Bottom of the lowest band, from local energies, in a face-centred orthorhombic lattice with space group Fddd

A particle in the infinite continuum has H = −∇² + V, where

V = −5 C₁
C₁ = sin(x + y) sin z + cos(x − y) cos z

The coordinates are the phases bᵢ·r of the conventional cell's reciprocal basis, so ∇² = ∂x² + 1.5∂y² + 2∂z², with energies in units of ħ²b₁²/2m. Reciprocal vectors G = (h, j, l) have integer entries that are all even or all odd, and |G|² = h² + 1.5j² + 2l². Bound the least energy E₀, which is measured from V's mean.

Bounds are rounded outwards (lower ones down, upper ones up). Percentages come from the printed numbers.

Term by term V ≥ −(5×2) = −10, and subdividing the cell proves V ≥ v = −7.08. To improve on E₀ ≥ −7.08, write H = (∇ + ∇S)†·(∇ + ∇S) + ε, with S real and periodic. Here ε = V + ∇²S − |∇S|² is the local energy of exp(−S). The first term is nonnegative and annihilates exp(−S), so min ε ≤ E₀ ≤ max ε (Barta).

Build S from C₁. Each symmetrized wave C below has −∇²C = tC, so its coefficient in ∇Cᵢ·∇Cⱼ is that in CᵢCⱼ times (tᵢ + tⱼ − t)/2.

wave | t | size at most
C₁ | 4.5 | 2
C₂ = sin 2x sin 2y | 10 | 1
C₃ = sin 2x sin 2z | 12 | 1
C₄ = sin 2y sin 2z | 14 | 1
C₅ = cos 2x cos 2y cos 2z | 18 | 1

C₁² = 1/2 + (1/2) C₂ + (1/2) C₃ + (1/2) C₄ + (1/2) C₅, so |∇C₁|² = 9/4 − (1/4) C₂ − (3/4) C₃ − (5/4) C₄ − (9/4) C₅

For S = s₁C₁, ε has mean −2.25 s₁², and its terms include C₁ times −5 − 4.5 s₁.

The coefficient −10/9 would make ∇²S cancel V. Tuned for a term-by-term estimate, S = −0.67 C₁ gives
ε = −1.010025 − 1.985 C₁ + 0.112225 C₂ + 0.336675 C₃ + 0.561125 C₄ + 1.010025 C₅.
The waves add up to at most 5.991 in size, so E₀ ≥ −7.01.

Tuned for the true minimum, S = −0.69 C₁ gives
ε = −1.071225 − 1.895 C₁ + 0.119025 C₂ + 0.357075 C₃ + 0.595125 C₄ + 1.071225 C₅.
Subdivision proves −2.94 ≤ ε ≤ 2.7 everywhere.

Since min ε is concave in S, it can be maximized numerically, and then proved by subdivision. The listed waves join S in order of their terms' sizes in the last ε above. The shortfall is measured from the upper end of −2.1365 ≤ E₀ ≤ −2.1364, which Ritz's method and a Schur complement give in 681 fully symmetric functions (the ground state is positive, so it has that symmetry).

waves in S | rounded coefficient of C₁ | E₀ ≥ | relative shortfall | time
C₁ | −0.69 | −2.94 | 38% | 51 ms
+ C₄, C₅ | −0.83 | −2.47 | 16% | 0.7 s
+ C₂, C₃ | −0.85 | −2.35 | 10% | 2.2 s
+ 5 more from the previous row's ε | −0.91 | −2.201 | 3.0% | 0.5 s
+ 10 more from the previous row's ε | −0.94 | −2.158 | 1.0% | 0.8 s

The dual of the first row minimizes the energy over densities subject only to the uncertainty relation ⟨−∇²⟩ ≥ (81/16) ⟨C₁⟩²/⟨9/4 − (1/4) C₂ − (3/4) C₃ − (5/4) C₄ − (9/4) C₅⟩. These means are uncertified:

mean of | relaxed density | ground state
C₁ | 0.85 | 0.70
−∇² | 1.3 | 1.4

Second-order perturbation theory gives −5²×(1/2)/4.5 ≈ −2.778, which is provably too low, by about 30% of |E₀|.